Building the Kantorovich potential of four dipoles on 7 sites of a triangular lattice

A finite lattice model has four dipoles, at most one per site. Along two unit vectors at 60°, the sites are A (1,0), B (2,0), C (2,1), D (1,2), E (2,2), F (0,3), G (2,3):

  A B
     C
    D E
   F   G

The dipolar pair energy 216/r³ is rounded to w = 216, 42, 27, 12, 8, 5 at squared distances r² = 1, 3, 4, 7, 9, 13. The mean occupations are ρ = A 0.8, B 0.8, C 0.8, D 0.2, E 0.2, F 0.8, G 0.4. A plan is a mixture of configurations (lists of occupied sites) with these means, and V is the least mean repulsion of any plan. No quantum state with these occupations has less.

The pair energies are
    B   C   D   E   F   G
A 216  42  27  12  12   5
B     216  42  27  12   8
C         216 216  27  27
D             216 216  42
E                  42 216
F                      27

Given any potential u on the sites, call a configuration's repulsion minus its sum of u its net energy. If c is the lowest of the 35 net energies, averaging gives V ≥ c + Σ u_i ρ_i. Start from u = 0. The lowest configuration is ACFG, so V ≥ c = 42 + 12 + 5 + 27 + 27 + 27 = 140.

If every lowest configuration has at most k dipoles in a set S, but ρ(S) > k, raising u on S by δ gains δ(ρ(S) − k), until a fuller configuration ties. Each step scans many sets for an S with a large gain. It lists the configurations that are lowest, then one that ties with them soonest and its present net energy. A site written twice counts double, and is raised by 2δ.
1. S = BCDE has ρ = 2 but gets 1 from ACFG. BCFG has 2 there, at 317, so δ = 177. Now u = (0, 177, 177, 177, 177, 0, 0), c = −37, V ≥ 317.
2. S = ABCDF has ρ = 3.4 but gets 3 from ACFG, BCFG. ABCF has 4 there, at 525 − 177 − 177 = 171, so δ = 208. Now u = (208, 385, 385, 385, 177, 208, 0), c = −661, V ≥ 400.2.
3. S = ABCDEG has ρ = 3.2 but gets 3 from ABCF, ABDF, ACFG, BCFG. ABDG has 4 there, at 340 − 208 − 385 − 385 = −638, so δ = 23. Now u = (231, 408, 408, 408, 200, 208, 23), c = −730, V ≥ 404.8.
4. S = CDE has ρ = 1.2 but gets 1 from ABCF, ABDF, ABDG, ACFG, BCFG. ACDF has 2 there, at 540 − 231 − 408 − 408 − 208 = −715, so δ = 15. Now u = (231, 408, 423, 423, 215, 208, 23), c = −745, V ≥ 407.8.
5. S = E has ρ = 0.2 but gets none from ABCF, ABDF, ABDG, ACDF, ACFG, BCFG. ABEF has 1 there, at 321 − 231 − 408 − 215 − 208 = −741, so δ = 4. Now u = (231, 408, 423, 423, 219, 208, 23), c = −745, V ≥ 408.6.
6. S = ABCCDEEG has ρ = 4.2 but gets at most 4 from ABCF, ABDF, ABDG, ABEF, ACDF, ACFG, BCFG. ABDE has 5 there, at 540 − 231 − 408 − 423 − 219 = −741, so δ = 4. Now u = (235, 412, 431, 427, 227, 208, 27), c = −761, V ≥ 409.4.

The lowest configurations can now be mixed into ρ, and such a plan attains the bound:
probability | configuration | repulsion | sum of u
0.4 | ABCF | 216 + 42 + 12 + 216 + 12 + 27 = 525 | 1286
0.2 | ABDE | 216 + 27 + 12 + 42 + 27 + 216 = 540 | 1301
0.2 | ACFG | 42 + 12 + 5 + 27 + 27 + 27 = 140 | 901
0.2 | BCFG | 216 + 12 + 8 + 27 + 27 + 27 = 317 | 1078
Hence V = 0.4·525 + 0.2·540 + 0.2·140 + 0.2·317 = 409.4, which is 105 below the mean field, Σ_{i<j} w_ij ρ_i ρ_j = 514.4. Relative to that 105, the gap was 257% initially, 88% after step 1, 4.4% after step 3 and 0.76% after step 5.

Other starting points would have given:
trial potential | u, rounded | lowest | V ≥ | gap
the Hartree potential Σ_{j≠i} w_ij ρ_j | 226, 372, 325, 461, 367, 103, 105 | ABDE | 142.4 | 254%
the Fermi–Amaldi potential, 3/4 of Σ_{j≠i} w_ij ρ_j | 169, 279, 244, 346, 275, 77, 79 | ABDG | 238 | 163%
the potential of ρ less the one unit of charge nearest the site (its own first) | 183, 329, 282, 288, 194, 60, 48 | ABDG | 290.8 | 113%